Local energies for the Bose–Hubbard model on a graph of seven sites and ten bonds

The bonds ⟨ij⟩ are 1–2, 2–3, 3–4, 3–5, 3–6, 3–7, 4–5, 4–7, 5–6, 6–7. N bosons have H = −Σ t(bᵢ†bⱼ + bⱼ†bᵢ) + Σ U nᵢ(nᵢ − 1)/2. Enclose the lowest eigenvalue E₀ for
  (a) N = 2; t = 3 on 1–2 and 1 elsewhere; U = 6 on sites 1, 2, 3 and 3 elsewhere
  (b) N = 2; t = 3; U = 20

Bounds are rounded outwards (lower ones down, upper ones up). Percentages come from the rounded numbers as printed.

(a) Use the symmetric wavefunction ψ of the N positions, labelled by the sites' occupations. A hop from a site with n bosons then carries a factor n. No off-diagonal element is positive, so by Perron–Frobenius some ground state is nonnegative and has every symmetry. Up to the site permutations (4 5 6 7) and (4 6), the amplitudes (with their weights) are ψ₁ on 2000000 (1), ψ₂ on 1100000 (2), ψ₃ on 1010000 (2), ψ₄ on 1001000 (8), ψ₅ on 0200000 (1), ψ₆ on 0110000 (2), ψ₇ on 0101000 (8), ψ₈ on 0020000 (1), ψ₉ on 0011000 (8), ψ₁₀ on 0002000 (4), ψ₁₁ on 0001100 (8), ψ₁₂ on 0001010 (4). The weight w counts the configurations that share an amplitude, times N!/Π nᵢ!. H is symmetric for the squared norm Σ wψ², and ⟨H⟩ = Σ wψ(Hψ)/Σ wψ². On the amplitudes, H acts as
  (Hψ)₁ = 6ψ₁ − 6ψ₂
  (Hψ)₂ = −3ψ₁ − ψ₃ − 3ψ₅
  (Hψ)₃ = −ψ₂ − 4ψ₄ − 3ψ₆
  (Hψ)₄ = −ψ₃ − 2ψ₄ − 3ψ₇
  (Hψ)₅ = −6ψ₂ + 6ψ₅ − 2ψ₆
  (Hψ)₆ = −3ψ₃ − ψ₅ − 4ψ₇ − ψ₈
  (Hψ)₇ = −3ψ₄ − ψ₆ − 2ψ₇ − ψ₉
  (Hψ)₈ = −2ψ₆ + 6ψ₈ − 8ψ₉
  (Hψ)₉ = −ψ₇ − ψ₈ − 2ψ₉ − ψ₁₀ − 2ψ₁₁ − ψ₁₂
  (Hψ)₁₀ = −2ψ₉ + 3ψ₁₀ − 4ψ₁₁
  (Hψ)₁₁ = −2ψ₉ − 2ψ₁₀ − 2ψ₁₂
  (Hψ)₁₂ = −2ψ₉ − 4ψ₁₁
The row sums are 0, −7, −8, −6, −2, −9, −7, −4, −8, −3, −6, −6, so E₀ ≥ −9 (Gershgorin).

For any positive ψ, the lowest level is a weighted average of the entry-by-entry ratios Hψ/ψ, as the overlap of ψ with that nonnegative ground state shows. So the least ratio is a lower bound (Barta), while ⟨H⟩ is an upper bound. ψ = (1, 2, 5, 4, 2, 5, 4, 3, 3, 2, 2, 2) gives Hψ = (−6, −14, −33, −25, −10, −36, −28, −16, −21, −8, −14, −14), with ratios of about −6, −7, −6.6, −6.25, −5, −7.2, −7, −5.33, −7, −4, −7, −7. The least gives E₀ ≥ −36/5 = −7.2, and ⟨H⟩ = (−6 − 56 − 330 − 800 − 20 − 360 − 896 − 48 − 504 − 64 − 224 − 112)/(1 + 8 + 50 + 128 + 4 + 50 + 128 + 9 + 72 + 16 + 32 + 16) = −1710/257 ≤ −6.6536.

ψ = (4, 8, 18, 13, 7, 20, 15, 11, 12, 6, 8, 9) gives Hψ = (−24, −51, −120, −89, −46, −132, −101, −70, −81, −38, −54, −56), with ratios of about −6, −6.375, −6.67, −6.85, −6.57, −6.6, −6.73, −6.36, −6.75, −6.33, −6.75, −6.22. The least gives E₀ ≥ −89/13 ≥ −6.8462, and ⟨H⟩ = (−96 − 816 − 4320 − 9256 − 322 − 5280 − 12120 − 770 − 7776 − 912 − 3456 − 2016)/(16 + 128 + 648 + 1352 + 49 + 800 + 1800 + 121 + 1152 + 144 + 512 + 324) ≤ −6.6903.

Hence −6.8462 ≤ E₀ ≤ −6.6903, a gap of 2.3% of the trial energy's depth below the best unsymmetrized configuration (at 0). Numerically (uncertified) E₀ ≈ −6.6964, so the lower bound has 96% of the slack.

(b) Now
  (Hψ)₁ = 20ψ₁ − 6ψ₂
  (Hψ)₂ = −3ψ₁ − 3ψ₃ − 3ψ₅
  (Hψ)₃ = −3ψ₂ − 12ψ₄ − 3ψ₆
  (Hψ)₄ = −3ψ₃ − 6ψ₄ − 3ψ₇
  (Hψ)₅ = −6ψ₂ + 20ψ₅ − 6ψ₆
  (Hψ)₆ = −3ψ₃ − 3ψ₅ − 12ψ₇ − 3ψ₈
  (Hψ)₇ = −3ψ₄ − 3ψ₆ − 6ψ₇ − 3ψ₉
  (Hψ)₈ = −6ψ₆ + 20ψ₈ − 24ψ₉
  (Hψ)₉ = −3ψ₇ − 3ψ₈ − 6ψ₉ − 3ψ₁₀ − 6ψ₁₁ − 3ψ₁₂
  (Hψ)₁₀ = −6ψ₉ + 20ψ₁₀ − 12ψ₁₁
  (Hψ)₁₁ = −6ψ₉ − 6ψ₁₀ − 6ψ₁₂
  (Hψ)₁₂ = −6ψ₉ − 12ψ₁₁
The row sums are 14, −9, −18, −12, 8, −21, −15, −10, −24, 2, −18, −18, so E₀ ≥ −24.

ψ = (1, 1, 2, 2, 1, 3, 3, 4, 5, 2, 4, 5) gives Hψ = (14, −12, −36, −27, −4, −57, −48, −58, −96, −38, −72, −78), with ratios 14, −12, −18, −13.5, −4, −19, −16, −14.5, −19.2, −19, −18, −15.6. The least gives E₀ ≥ −96/5 = −19.2, and ⟨H⟩ = (14 − 24 − 144 − 432 − 4 − 342 − 1152 − 232 − 3840 − 304 − 2304 − 1560)/(1 + 2 + 8 + 32 + 1 + 18 + 72 + 16 + 200 + 16 + 128 + 100) = −5162/297 ≤ −17.3804.

ψ = (1, 1, 3, 2, 2, 6, 5, 9, 12, 5, 9, 10) gives Hψ = (14, −18, −45, −36, −2, −102, −90, −144, −213, −80, −162, −180), with ratios 14, −18, −15, −18, −1, −17, −18, −16, −17.75, −16, −18, −18. The least gives E₀ ≥ −18, and ⟨H⟩ = (14 − 36 − 270 − 576 − 4 − 1224 − 3600 − 1296 − 20448 − 1600 − 11664 − 7200)/(1 + 2 + 18 + 32 + 4 + 72 + 200 + 81 + 1152 + 100 + 648 + 400) ≤ −17.6767.

Hence −18 ≤ E₀ ≤ −17.6767, a gap of 1.8% of the trial energy's depth below the best unsymmetrized configuration (at 0). Numerically E₀ ≈ −17.7145, so the lower bound has 88% of the slack.